Lehmann's and Ritz's bounds from two functions for a hindered plane rotor

(a) A plane rotor has H = −d²/dθ² + V with V = −(1/10) cos θ − (1/2) cos 2θ, on 2π-periodic functions and in units of its rotational constant. E₀ < E₁ < … are its levels among states even in θ. Enclose E₀ and E₁ with 2 × 2 matrices.
(b) As in (a), with V = −(1/5) cos θ − (1/2) cos 2θ.
(c) As in (a), with V = −(1/2) cos θ − (1/2) cos 2θ.

Bounds, including those on roots, are rounded outwards (lower ones down, upper ones up). Percentage gaps come from the rounded numbers as printed.

(a) With c = cos θ ∈ [−1, 1], V = −c² − c/10 + 1/2.

Without V, level n is n². Since
  V + 3/5 = −c² − c/10 + 11/10 = (1 − c)(c + 11/10) ≥ 0
min–max gives E₂ ≥ 4 − 3/5 = 17/5.

Put K = H − 17/5, and take χ₁ = 1 and χ₂ = c. Then Kχ₁ = −c² − c/10 − 29/10 and Kχ₂ = −c³ − c²/10 − 19c/10. Averaging over the normalized measure, ⟨cⁿ⁺²⟩/⟨cⁿ⟩ = (n + 1)/(n + 2) and odd moments vanish, so ⟨c²⟩ = 1/2, ⟨c⁴⟩ = 3/8 and ⟨c⁶⟩ = 5/16. Then
  A₁₁ = (χ₁, Kχ₁) = ⟨−c² − c/10 − 29/10⟩ = −1/2 − 29/10 = −17/5
  A₁₂ = (χ₁, Kχ₂) = ⟨−c³ − c²/10 − 19c/10⟩ = −1/20
  A₂₂ = (χ₂, Kχ₂) = ⟨−c⁴ − c³/10 − 19c²/10⟩ = −3/8 − 19/20 = −53/40
  B₁₁ = (Kχ₁, Kχ₁) = ⟨c⁴ + c³/5 + 581c²/100 + 29c/50 + 841/100⟩ = 3/8 + 581/200 + 841/100 = 1169/100
  B₁₂ = (Kχ₁, Kχ₂) = ⟨c⁵ + c⁴/5 + 481c³/100 + 12c²/25 + 551c/100⟩ = 3/40 + 6/25 = 63/200
  B₂₂ = (Kχ₂, Kχ₂) = ⟨c⁶ + c⁵/5 + 381c⁴/100 + 19c³/50 + 361c²/100⟩ = 5/16 + 1143/800 + 361/200 = 2837/800
and the overlaps are S = [[1, 0], [0, 1/2]]. A is negative definite, with determinant 1801/400.

Write E = 17/5 − s. Ritz's det(A + sS) = 0 is 200s² − 1210s + 1801 = 0, with roots of at least 3.4066 and 2.6433. Lehmann's det(B + sA) = 0 is 72040s² − 440240s + 661703 = 0, with roots of at most 3.4442 and 2.667. The latter is Ritz's method for 1/K on the vectors Kχ, and gives lower bounds on E₀ and E₁, since K has no third negative level.

So −0.0442 ≤ E₀ ≤ −0.0066 and 0.7330 ≤ E₁ ≤ 0.7567, gaps of 4.8% and 3.0% of the numerical spacing. The uncertified numerical values are −0.03823 and 0.74900.

(b) With c = cos θ ∈ [−1, 1], V = −c² − c/5 + 1/2.

Without V, level n is n². Since
  V + 7/10 = −c² − c/5 + 6/5 = (1 − c)(c + 6/5) ≥ 0
min–max gives E₂ ≥ 4 − 7/10 = 33/10.

Put K = H − 33/10, and take χ₁ = 1 and χ₂ = c. Then Kχ₁ = −c² − c/5 − 14/5 and Kχ₂ = −c³ − c²/5 − 9c/5. Averaging over the normalized measure, ⟨cⁿ⁺²⟩/⟨cⁿ⟩ = (n + 1)/(n + 2) and odd moments vanish, so ⟨c²⟩ = 1/2, ⟨c⁴⟩ = 3/8 and ⟨c⁶⟩ = 5/16. Then
  A₁₁ = (χ₁, Kχ₁) = ⟨−c² − c/5 − 14/5⟩ = −1/2 − 14/5 = −33/10
  A₁₂ = (χ₁, Kχ₂) = ⟨−c³ − c²/5 − 9c/5⟩ = −1/10
  A₂₂ = (χ₂, Kχ₂) = ⟨−c⁴ − c³/5 − 9c²/5⟩ = −3/8 − 9/10 = −51/40
  B₁₁ = (Kχ₁, Kχ₁) = ⟨c⁴ + 2c³/5 + 141c²/25 + 28c/25 + 196/25⟩ = 3/8 + 141/50 + 196/25 = 2207/200
  B₁₂ = (Kχ₁, Kχ₂) = ⟨c⁵ + 2c⁴/5 + 116c³/25 + 23c²/25 + 126c/25⟩ = 3/20 + 23/50 = 61/100
  B₂₂ = (Kχ₂, Kχ₂) = ⟨c⁶ + 2c⁵/5 + 91c⁴/25 + 18c³/25 + 81c²/25⟩ = 5/16 + 273/200 + 81/50 = 1319/400
and the overlaps are S = [[1, 0], [0, 1/2]]. A is negative definite, with determinant 1679/400.

Write E = 33/10 − s. Ritz's det(A + sS) = 0 is 200s² − 1170s + 1679 = 0, with roots of at least 3.3257 and 2.5242. Lehmann's det(B + sA) = 0 is 67160s² − 397270s + 576253 = 0, with roots of at most 3.3667 and 2.5486.

So −0.0667 ≤ E₀ ≤ −0.0257 and 0.7514 ≤ E₁ ≤ 0.7758, gaps of 5.0% and 2.9% of the numerical spacing. The uncertified numerical values are −0.05912 and 0.76802.

(c) With c = cos θ ∈ [−1, 1], V = −c² − c/2 + 1/2.

Without V, level n is n². Since
  V + 1 = −c² − c/2 + 3/2 = (1 − c)(c + 3/2) ≥ 0
min–max gives E₂ ≥ 4 − 1 = 3.

Put K = H − 3, and take χ₁ = 1 and χ₂ = c. Then Kχ₁ = −c² − c/2 − 5/2 and Kχ₂ = −c³ − c²/2 − 3c/2. Averaging over the normalized measure, ⟨cⁿ⁺²⟩/⟨cⁿ⟩ = (n + 1)/(n + 2) and odd moments vanish, so ⟨c²⟩ = 1/2, ⟨c⁴⟩ = 3/8 and ⟨c⁶⟩ = 5/16. Then
  A₁₁ = (χ₁, Kχ₁) = ⟨−c² − c/2 − 5/2⟩ = −1/2 − 5/2 = −3
  A₁₂ = (χ₁, Kχ₂) = ⟨−c³ − c²/2 − 3c/2⟩ = −1/4
  A₂₂ = (χ₂, Kχ₂) = ⟨−c⁴ − c³/2 − 3c²/2⟩ = −3/8 − 3/4 = −9/8
  B₁₁ = (Kχ₁, Kχ₁) = ⟨c⁴ + c³ + 21c²/4 + 5c/2 + 25/4⟩ = 3/8 + 21/8 + 25/4 = 37/4
  B₁₂ = (Kχ₁, Kχ₂) = ⟨c⁵ + c⁴ + 17c³/4 + 2c² + 15c/4⟩ = 3/8 + 1 = 11/8
  B₂₂ = (Kχ₂, Kχ₂) = ⟨c⁶ + c⁵ + 13c⁴/4 + 3c³/2 + 9c²/4⟩ = 5/16 + 39/32 + 9/8 = 85/32
and the overlaps are S = [[1, 0], [0, 1/2]]. A is negative definite, with determinant 53/16.

Write E = 3 − s. Ritz's det(A + sS) = 0 is 8s² − 42s + 53 = 0, with roots of at least 3.1403 and 2.1096. Lehmann's det(B + sA) = 0 is 424s² − 2264s + 2903 = 0, with roots of at most 3.2001 and 2.1396.

So −0.2001 ≤ E₀ ≤ −0.1403 and 0.8604 ≤ E₁ ≤ 0.8904, gaps of 5.6% and 2.8% of the numerical spacing. The uncertified numerical values are −0.18444 and 0.88018.